Ground-state bootstrap of two coupled Kerr oscillators with two-photon driving

Bosonic modes a and b have, with no cut-off on the number of quanta,
  H = a†²a² + 2(a†² + a²) + 2b†²b² − b†b + 2(b†² + b²) − 2(a†b + b†a) + (a†b† + ab).
Bound its lowest eigenvalue E₀ on both sides.

Bounds, including derived ones, are rounded outwards (lower ones down, upper ones up). Widths and growth factors come from the printed numbers, and keep two significant digits.

Means are taken in a ground state, averaged over (a, b) → (−a, −b) and complex conjugation, so they are real. The equations of motion are
  [a, H] = 2a†a² + 4a† + b† − 2b
  [b, H] = 4b†b² + a† − 2a + 4b† − b
Stationarity, ⟨[O, H]⟩ = 0, gives
  O = a²: 4⟨a†a³⟩ + 2⟨a²⟩ + 8⟨a†a⟩ − 4⟨ab⟩ + 2⟨b†a⟩ + 4 = 0
  O = a†b: −2⟨a†b†a²⟩ + 4⟨b†²ab⟩ + ⟨a²⟩ − 2⟨a†a⟩ − ⟨b†a⟩ − ⟨b²⟩ + 2⟨b†b⟩ = 0
  O = ab: 2⟨a†a²b⟩ + 4⟨b†ab²⟩ − 2⟨a²⟩ + ⟨a†a⟩ − ⟨ab⟩ + 8⟨b†a⟩ − 2⟨b²⟩ + ⟨b†b⟩ + 1 = 0
  O = b²: 8⟨b†b³⟩ − 4⟨ab⟩ + 2⟨b†a⟩ + 2⟨b²⟩ + 8⟨b†b⟩ + 4 = 0
No operator lowers the ground energy, so ⟨O†[H, O]⟩ ≥ 0:
  O = a: −2⟨a†²a²⟩ − 4⟨a²⟩ − ⟨ab⟩ + 2⟨b†a⟩ ≥ 0
  O = a†: 2⟨a†²a²⟩ + 4⟨a²⟩ + 4⟨a†a⟩ + ⟨ab⟩ − 2⟨b†a⟩ ≥ 0
  O = b: −4⟨b†²b²⟩ − ⟨ab⟩ + 2⟨b†a⟩ − 4⟨b²⟩ + ⟨b†b⟩ ≥ 0
  O = b†: 4⟨b†²b²⟩ + ⟨ab⟩ − 2⟨b†a⟩ + 4⟨b²⟩ + 7⟨b†b⟩ − 1 ≥ 0
  O = a†a: −8⟨a²⟩ − ⟨ab⟩ + 2⟨b†a⟩ ≥ 0
  O = a†b: 2⟨a†²b†a²b⟩ − 4⟨a†b†²ab²⟩ − ⟨a†a²b⟩ + 2⟨a†b†a²⟩ + 4⟨b†a²b⟩ − 4⟨a†ab²⟩ + 5⟨a†b†ab⟩ + ⟨b†ab²⟩ − 2⟨b†²ab⟩ − 4⟨b†²b²⟩ − 2⟨ab⟩ + 2⟨b†a⟩ − 4⟨b²⟩ + ⟨b†b⟩ ≥ 0

By themselves, squares O†O with O above degree 2 add nothing, since their leading terms can't cancel. They count in the rows that impose both ⟨O†O⟩ ≥ 0 and ⟨O†[H, O]⟩ ≥ 0. The table has the least and greatest ⟨H⟩ that the constraints allow, for all O up to a degree, from exactly checked semidefinite duals. The width between them is relative to 0.539, the best upper bound's gain over the best coherent state, whose energy is about −19.804.

constraints | free moments | lower | upper | width | seconds
squares only | 25 | −20.463 | none | — | 0.03
both, degree 2 | 35 | −20.458 | −6.068 | 27 | 0.09
both, degree 3 | 76 | −20.359 | −19.942 | 0.77 | 0.5
both, degree 4 | 138 | −20.342651 | −20.34225 | 7.4×10⁻⁴ | 5
both, degree 5 | 225 | −20.342639410 | −20.342614 | 4.7×10⁻⁵ | 47

A trial state with 30 oscillator states a mode gives E₀ ≤ −20.342639408. With constraints left out at degree 4, each bound's distance from the opposite end of the best interval, [−20.342639410, −20.342639408], grows by the factor in brackets:

restriction | lower | upper
O above degree 2 only annihilates | −20.383 (×3500) | −18.938 (×3600)
O above degree 2 has at most one creation operator | −20.3437 (×91) | −20.326 (×43)
no O above degree 2 mixes modes | −20.3445 (×160) | −19.974 (×950)
⟨O†[H, O]⟩ ≥ 0 only to degree 3, stationarity kept | −20.342653 (×1.2) | −20.34214 (×1.3)
⟨O†O⟩ only to degree 3 | −20.3451 (×210) | −20.322 (×53)

With ⟨H⟩ at most the trial state's energy, the constraints bound other means, beside uncertified values.

mean of | certified at degree 4 | an optimum with squares only
a†a | [3.33322, 3.33330] | 3.35
b†b | [2.29933, 2.29938] | 2.32
a†²a² | [10.47563, 10.47588] | 10.40
a†² + a² | [−6.43417, −6.43411] | −6.41
a†b + b†a | [5.47740, 5.47752] | 5.51
a†b† + ab | [−5.52149, −5.52145] | −5.51
a†b†ab | [7.73479, 7.73494] | 7.72

The best coherent state, rounded to a = 1.8i and b = 1.5i, gives E₀ ≤ −19.787. The ratio ⟨a†²a²⟩/⟨a†a⟩² is in [0.9428, 0.9429], so the number distribution is narrower than Poisson's. The covariance of a†a and b†b is positive, in [0.07026, 0.07077].